A donor with three different masses

The masses along x, y and z are 1, 2.5 and 10. In effective atomic units H = ½p_x² + 0.2p_y² + 0.05p_z² − 1/r. Enclose E, the lowest level with even parity under x → −x, even parity under y → −y and odd parity under z → −z, in the 3D continuum.

Bounds are rounded outwards (lower ones down, upper ones up). Gaps and percentages come from the printed numbers.

Lowering every inverse mass to 0.1 leaves a Coulomb level with n = 2, so E ≥ −1/(2·0.1·2²) ≥ −1.2500. The kinetic energy contains 0.05(p_x² + p_y² + p_z²) and 0.15(p_x² + p_y²). Each can take part of the charge, as a Coulomb problem in 3 and 2 dimensions with n ≥ 2 and 1/2. Shares in the ratio 0.4 : 0.075 give E ≥ −1/0.95 ≥ −1.0527. From above, the trial function r e^(−λr) with nℓ, abs(m) = 2p, 0 has ⟨H⟩ = 0.17λ² − 0.5λ, and λ = 1.5 gives E ≤ −0.3675.

To prove E ≥ ε, show that H − ε has no negative eigenvalue. For a share t of the kinetic energy, write H − ε = [t(p² + λ²)/2 − 1/r] + W. The bracket is diagonal in the Sturmians, which are Coulomb functions with the common exponent λ and ⟨1/r⟩ = 1. Its entries are tλn − 1, with n = radial nodes + ℓ + 1, so only the first few are negative. W is a sum of squares ‖Xψ‖². Projecting each Xψ on a few Sturmians can only lower it, and leaves a finite matrix (Bazley–Fox).

Take t = 0.1, λ = 3.7 and ε = −0.6846, so that W = 0.45p_x² + 0.15p_y² + 0.0001. Drop the last term, which is positive. Let c₁ to c₈ be ψ's coefficients on (nℓ, abs(m)) = (2p, 0), (3p, 0), (4p, 0), (4f, 2), (4f, 0), (5p, 0), (5f, 2), (5f, 0). The bracket is nonnegative on all others, and on these it gives
  −0.26c₁² + 0.11c₂² + 0.48c₃² + 0.48c₄² + 0.48c₅² + 0.85c₆² + 0.85c₇² + 0.85c₈².
Projected on n ≤ 4, the term in p_x² adds
  0.6343(c₁ + (3/8)c₂ − (√10/10)c₃ − (√6/2)c₄ + (3√10/10)c₅ − (3√5/40)c₆ − (√3/4)c₇ + (3√5/20)c₈)²
  + 0.6244(c₂ − (√5/5)c₆ − (2√3/3)c₇ + (2√5/5)c₈)².
The term in p_y² adds
  0.2114(c₁ + (3/8)c₂ − (√10/10)c₃ + (√6/2)c₄ + (3√10/10)c₅ − (3√5/40)c₆ + (√3/4)c₇ + (3√5/20)c₈)²
  + 0.2081(c₂ − (√5/5)c₆ + (2√3/3)c₇ + (2√5/5)c₈)².
The sum has the diagonal 0.586, 1.06, 0.565, 1.75, 1.24, 1.04, 2.12, 1.61. Eliminating c₈ down to c₁ gives the pivots 1.61, 1.97, 0.942, 1.19, 1.48, 0.509, 0.509, 0.011. With no negative pivots, E ≥ −0.6846.

Now every square is projected on n ≤ N + 1 and ℓ ≤ max ℓ + 1. The upper bound is Rayleigh–Ritz's on n ≤ N, with its own λ, and both are checked in interval arithmetic.
N | max ℓ | functions | λ | t | lower | upper | gap/binding | seconds, given λ
2 | 1 | 1 | 4 | 0.087 | −0.71 | −0.36 | 0.69 | 0.07
3 | 2 | 2 | 3.5 | 0.099 | −0.68 | −0.36 | 0.63 | 0.07
4 | 3 | 5 | 3.5 | 0.089 | −0.546 | −0.468 | 0.15 | 0.07
6 | 5 | 14 | 3.5 | 0.084 | −0.5148 | −0.495 | 0.039 | 0.08
8 | 7 | 30 | 3.5 | 0.082 | −0.5082 | −0.5034 | 0.0095 | 0.08
11 | 10 | 70 | 4 | 0.063 | −0.50653 | −0.50530 | 0.0024 | 0.09
15 | 11 | 154 | 4 | 0.063 | −0.50603 | −0.50582 | 4.2e-4 | 0.2
21 | 13 | 336 | 5 | 0.04 | −0.505943 | −0.505909 | 6.7e-5 | 0.4
29 | 16 | 672 | 6 | 0.028 | −0.5059303 | −0.5059235 | 1.3e-5 | 1
The binding energy obeys 0.5059235 ≤ −E ≤ 0.5059303, and relative gaps use its lower end. The earlier lower bounds fall short of the best upper one by 147% (heaviest mass), 108% (split charge) and 35% (the worked projection).

At N = 15 and ε = −0.50603, W = 0.4685p_x² + 0.1685p_y² + 0.0185p_z² + 0.00203. Without the term in p_x², the bound is −0.97; without p_y², the bound is −0.72; without p_z², the bound is −0.62.

Keeping only the lowest angular momenta, at N = 15 and the same λ, with t searched afresh:
max ℓ | its weight in ψ at N = 29 (uncertified) | lower | upper
1 | 0.8088 | −0.68 | −0.36
3 | 0.1594 | −0.542 | −0.470
5 | 0.0264 | −0.5124 | −0.4979
7 | 0.0044 | −0.5072 | −0.5042
9 | 7.8e-4 | −0.50622 | −0.50554

The best Ritz function's moments (uncertified), with the first trial's in brackets, are ⟨1/r⟩ ≈ 1.01 (0.750), ⟨x²⟩ ≈ 0.971 (0.667), ⟨y²⟩ ≈ 0.503 (0.667), ⟨z²⟩ ≈ 0.586 (2.00), ⟨p_x²⟩ ≈ 0.325 (0.450), ⟨p_y²⟩ ≈ 0.607 (0.450) and ⟨p_z²⟩ ≈ 4.44 (1.35).

Varying the mass along z:
mass along z | binding at least | at most
3 | 0.28047 | 0.28048
7 | 0.43035 | 0.43037
10 | 0.50592 | 0.50594
14 | 0.58352 | 0.58369

The sector's lowest level of H + gp_z² is concave in g, and its slope is the mean ⟨p_z²⟩. So the chords between lower bounds at ±g and E ≤ −0.5059235 enclose that mean.
g | lower at g | lower at −g | mean ≥ | ≤
0.01 | −0.4664011 | −0.5567953 | 3.9 | 5.1
0.002 | −0.4972704 | −0.5150338 | 4.32 | 4.56
0.0002 | −0.5050450 | −0.5068201 | 4.392 | 4.483